An electron and a repulsive charge in a hard sphere with a trigonal field

In atomic units and without spin, H = ½p² + 1/r + 0.04(x³ − 3xy²) in the continuum ball r < 3, with ψ = 0 at its wall. Enclose E, the lowest level with L_z ≡ 0 mod 3, odd parity in y and even parity in z. Levels are counted within that sector.

Bounds are rounded outwards (lower ones and floors down, upper ones up). Gaps come from the printed numbers.

Split off U = 0.04(x³ − 3xy²), which is at least −1.08 in the ball. The rest separates, and local energies bound its first levels:
level | orbital (m) | at least | with U = −1.08
1 | 4f (3) | 3.214 | 2.134
2 | 6h (3) | 5.324 | 4.244
3 | 7i (6) | 6.588 | 5.508

Try f = r³(3 − r)Y(3, 3), where Y(ℓ, m) are normalized spherical harmonics with Condon–Shortley signs, taken real and going as sin mφ.
  (x³ − 3xy²)Y(3, 3) = r³[−(4√2145/429)Y(6, 6)], and ⟨r³⟩ = 4455/364.
With ⟨½p²⟩ = 55/18 and ⟨1/r⟩ = 11/24, E ≤ 55/18 + 11/24 ≤ 3.514, and the variance is 4.511. Temple's bound E ≥ ⟨H⟩ − variance/(ρ − ⟨H⟩) needs a floor ρ under level 2 but above ⟨H⟩, and 4.244 is one.

To raise it, replace U by sU − 1.08(1 − s), so that every level rises with s. A floor ρ for one level then stays valid at larger s. There, each negative root of (H − ρ)v = μ(H − ρ)²v in a basis gives a floor ρ + 1/μ for one of the levels below (Lehmann). With 123 polynomials, and each s chosen beforehand from their Ritz values:
s | floor used | new floors, from level 1 | seconds, given the matrices
1 | 5.508 for level 3 | 3.204, 5.315 | 0.009
With ρ = 5.315 as the floor for level 2, the single function f gives E ≥ 3.5139 − 4.511/1.801 ≥ 1.0.

Lehmann's lower bound is Temple's for the best mixture. Here it and Ritz's upper bound use polynomials in r, x, y and z that vanish at the wall, and Δ ≈ 2.11 is the distance to level 2.
degree | functions | Lehmann from 4.244 | Lehmann from 5.315 | Ritz | gap/Δ | seconds, given the matrices
4 | 1 | −2.7 | 1.0 | 3.6 | 1.2 | 0.004
5 | 2 | 3.146 | 3.184 | 3.221 | 0.018 | 0.005
6 | 4 | 3.149 | 3.184 | 3.217 | 0.016 | 0.005
7 | 7 | 3.184 | 3.1988 | 3.2075 | 0.0041 | 0.006
8 | 11 | 3.2031 | 3.20376 | 3.20428 | 2.5e-4 | 0.006
10 | 23 | 3.20409 | 3.204171 | 3.204230 | 2.8e-5 | 0.004
12 | 41 | 3.20422147 | 3.20422166 | 3.20422186 | 9.5e-8 | 0.004

The best function has ⟨x³ − 3xy²⟩ ≈ −0.523 (f has 0), and its largest weights are 0.99692 on Y(3, 3), 0.00307 on Y(6, 6), 3.4e-6 on Y(5, 3) and 3.0e-6 on Y(9, 9) (uncertified).

Scaling the applied field:
factor | steps in s | level 2's floor before | after | lower | upper
0.1 | 0 | 5.216 | 5.216 | 3.21457 | 3.21458
0.3 | 1 | 5.000 | 5.323 | 3.21373 | 3.21374
0.7 | 1 | 4.568 | 5.320 | 3.20955 | 3.20956
1 | 1 | 4.244 | 5.315 | 3.20422 | 3.20423
1.3 | 1 | 3.920 | 5.103 | 3.19699 | 3.19700